Diffusion coefficient of a generalized exclusion process with up to 3 particles a site

Each site of an infinite chain holds 0 to 3 particles. Strings of adjacent sites change at these rates:
10 ⇌ 01: 1 both ways
11 ⇌ 02: 2 both ways
12 ⇌ 03: 3 both ways
20 ⇌ 11: 2 both ways
21 ⇌ 12: 1 both ways
22 ⇌ 13: 2 both ways
30 ⇌ 21: 3 both ways
31 ⇌ 22: 2 both ways
32 ⇌ 23: 1 both ways
In equilibrium the sites are independent, and 0, 1, 2, 3 have probabilities 27/40, 9/40, 3/40, 1/40. Particles are conserved, so there is no gap: if nothing else is conserved, hydrodynamics predicts that a wave of small wave number k relaxes at the rate Dk². Bound the Green–Kubo coefficient D.

Bounds are rounded outwards (lower ones down, upper ones up). Percentages come from the printed bounds, and the one after “at least” is rounded down.

The density is 9/20, and the particle number's variance per site is χ = 219/400. By the Varadhan–Spohn formula, Dχ is the infimum of ΣPc(d + δG)². The sum is over the forward moves, of probability P, rate c and particle displacement d, and δG is the change in any weighted count G of local patterns. G = 0 gives Dχ ≤ (243/1600) + (81/1600)(2) + (27/1600)(3) + (81/1600)(2) + (27/1600) + (9/1600)(2) + (27/1600)(3) + (9/1600)(2) + (3/1600) = 159/320, so D ≤ 265/292.

Upper bounds. Let N count a pattern, with * for any site. Scaling one count optimally removes b²/A, where b = ΣPc·d·δG and A = ΣPc·δG². For G = N(12) − N(21), the flux Pc, in units of 1/1280000, splits by (d, δG) as (1, −1): 171531, (1, 0): 395457, (1, 1): 57213, (1, 2): 11799. The distinct gains from a pattern of up to 2 sites that contains no 0, alone or less its mirror image:
G | b | A | D ≤
N(12) | −567/16000 | 0.1318 | 0.8902
N(13) | 81/64000 | 0.03598 | 0.9075
N(23) | −81/64000 | 567/51200 | 0.9073
N(12) − N(21) | −567/8000 | 0.2156 | 0.8650
N(13) − N(31) | 81/32000 | 0.06086 | 0.9074
N(23) − N(32) | −81/32000 | 0.02516 | 0.9071

Lower bounds. Take other reversible rates a, of either sign, on the same moves, such that forward minus backward rates in a window equal h(window less its last site) − h(window less its first). Then ΣPa·δG = 0 for every G, and Cauchy–Schwarz gives Dχ ≥ (ΣPad)²/Σ(Pa²/c).
With each rule padded to 2 sites, take a = 3 for 10→01, 4 for 11→02, 5 for 12→03, 4 for 20→11, 6 for 21→12, 2 for 22→13, 5 for 30→21, 2 for 31→22, 1 for 32→23. Then h = 3[1] + 4[2] + 5[3], where brackets test a pattern. So Dχ ≥ (231/200)²/(309/100), and D ≥ 0.7885.

Optimizing over all patterns, or all such rates, within a window:
sites | independent choices of a | D ≥ | D ≤ | seconds
2 | 3 | 0.7890 | 0.8647 | <0.01
3 | 3 | 0.7890 | 0.8632 | 0.07
4 | 24 | 0.8601 | 0.8631 | 1
5 | 78 | 0.8607 | – | 1

So 0.8607 ≤ D ≤ 0.8631, a width of 0.28% of the upper bound. The uncorrelated estimate G = 0 is too high by at least 5.1%. With the same rates at other densities (a on 4 sites, G on 3):
density | bound from G = 0 | D ≥ | D ≤
393/10220 | 0.9965 | 0.9938 | 0.9939
51/410 | 0.9765 | 0.9605 | 0.9611
3/2 | 0.8500 | 0.7942 | 0.8042
51/20 | 0.9076 | 0.8601 | 0.8632